Bounds on the spread of a 4a₁ hole in isodiazene

Isodiazene, H₂NN, is planar (yz), with N–N′ in that order along the twofold axis z. It has N–H = 1.06 Å, N–N′ = 1.21 Å and ∠HNN′ = 125°. Ĥ is the Coulomb Hamiltonian of 10 electrons (6 more are frozen) in 9 orbitals: 4a₁² 1b₂² 5a₁² 1b₁² 2b₂² of Hartree–Fock (RHF) in cc-pVDZ, and the 4 virtual combinations closest to the STO-3G space. Its rounded integrals define a finite-basis problem, not the continuum one. Energies are in eV, with totals counted from E(RHF) = −109.974 Eh. The Fock levels are 4a₁ −25.47 (52% on N), 1b₂ −19.85 (56% on N), 5a₁ −15.60 (83% on N′), 1b₁ −14.61 (75% on N), 2b₂ −9.42 (82% on N′), 2b₁ 6.94 (75% on N′), 6a₁ 12.53 (61% on H), 3b₂ 15.62 (52% on H) and 7a₁ 24.57 (52% on N′). Percentages are uncertified weights of orbitals on sets of like atoms and, below, of vectors in excitations i → a of the RHF determinant (only the largest are listed).

ψ is the lowest of 1408 ¹A₁ states (in C₂v). An electron is suddenly removed from 4a₁. Bound the probability F(t) that the ion is left less than t above ψ, from k Lanczos steps on the normalized hole state. Their diagonal and off-diagonal elements a_k and b_k are fixed by its first 2k energy moments (ψ comes from an untimed, verified diagonalization). Bounds are rounded outwards. Widths are taken from the printed bounds; other table entries, intermediate steps and diagnostics use unrounded values.

The 4a₁ spin orbital has occupation 0.9908, and its hole spreads over 2256 ²A₁ states with mean a₁ = 26.123, against Koopmans' 25.47. The variance, b₁² = 5.790², is 21% 4a₁ 1b₂ → 3b₂, 14% 4a₁² → 6a₁ and 13% 5a₁ 1b₁ → 2b₁. By Cantelli, F(18) ≤ 5.790²/(5.790² + 8.123²) < 0.338 and F(42) ≥ 15.877²/(5.790² + 15.877²) ≈ 0.882.

With a₂ = 50.261 and b₂ = 15.809, the orthonormal polynomials at t = 30 are p₁ = 3.877/5.790 = 0.6696 and p₂ = (−20.261×0.6696 − 5.790)/15.809 = −1.2244. So a line at 30 can hold at most 1/(1 + 0.6696² + 1.2244²) ≈ 0.340. It does so when the Lanczos matrix is extended to 3×3 with the diagonal element 30 − 15.809×0.6696/(−1.2244) ≈ 38.6, which gives the rounded weights 0.6432 at 23.1, 0.3392 at 30 and 0.0176 at 61.9. By the Chebyshev–Markov–Stieltjes inequalities, its weight below t, without and with that line, encloses the true one: F(30) is in [0.643, 0.983]. No gap is needed.

The chain goes on with (a, b) = (56.9, 27.0), (70.2, 30.0), …, and 32 steps take 150 ms. The table bounds F(t), and its last row the most that any cell of a fine partition of the energy axis can hold:
t | k = 1 | k = 2 | k = 4 | k = 8 | k = 16 | k = 32
18 | [0, 0.338] | [0, 0.109] | [0, 0.043] | [0, 0.032] | [0.002, 0.006] | [0.002, 0.004]
22 | [0, 0.664] | [0, 0.430] | [0, 0.328] | [0.001, 0.264] | [0.003, 0.187] | [0.034, 0.114]
24 | [0, 0.882] | [0, 0.839] | [0, 0.828] | [0.008, 0.763] | [0.059, 0.646] | [0.104, 0.311]
26 | [0, 1] | [0.075, 0.975] | [0.208, 0.952] | [0.287, 0.934] | [0.437, 0.887] | [0.691, 0.754]
28 | [0.094, 1] | [0.418, 0.980] | [0.534, 0.968] | [0.628, 0.954] | [0.715, 0.932] | [0.755, 0.914]
30 | [0.309, 1] | [0.643, 0.983] | [0.699, 0.975] | [0.770, 0.964] | [0.822, 0.955] | [0.885, 0.936]
34 | [0.649, 1] | [0.819, 0.988] | [0.839, 0.983] | [0.883, 0.974] | [0.924, 0.963] | [0.938, 0.958]
42 | [0.882, 1] | [0.911, 0.997] | [0.931, 0.991] | [0.949, 0.982] | [0.956, 0.978] | [0.962, 0.974]
any one line | ≤ 1 | ≤ 0.97 | ≤ 0.91 | ≤ 0.85 | ≤ 0.68 | ≤ 0.61

Diagonalization (uncertified) finds the main lines 0.047 at 21.78 (53% 5a₁ 2b₂² → 2b₁²), 0.034 at 22.20 (48% 5a₁ 1b₁ → 2b₁), 0.60 at 24.36 (58% 4a₁ hole) and 0.15 at 27.60 (39% 2b₂² → 7a₁). The widest interval left, at t = 24, is 0.36 eV from the line at 24.36. By k = 32, at least 39% of the 4a₁ hole is provably outside its strongest line.

For each hole, the same bounds on F at a window's two ends bound the weight in it:
hole | occupation | a₁ | b₁ | k | heaviest Ritz line | window | weight in it
4a₁ | 0.991 | 26.12 | 5.79 | 32 | 0.603 at 24.36 | 22 to 26 | [0.578, 0.720]
1b₂ | 0.989 | 20.60 | 6.08 | 32 | 0.701 at 18.42 | 16 to 20 | [0.700, 0.711]
5a₁ | 0.988 | 15.90 | 6.72 | 32 | 0.893 at 13.92 | 12 to 16 | [0.892, 0.893]
1b₁ | 0.974 | 15.53 | 5.83 | 32 | 0.918 at 14.32 | 12 to 16 | [0.917, 0.918]
2b₂ | 0.988 | 9.44 | 5.89 | 32 | 0.926 at 8.00 | 6 to 10 | [0.925, 0.926]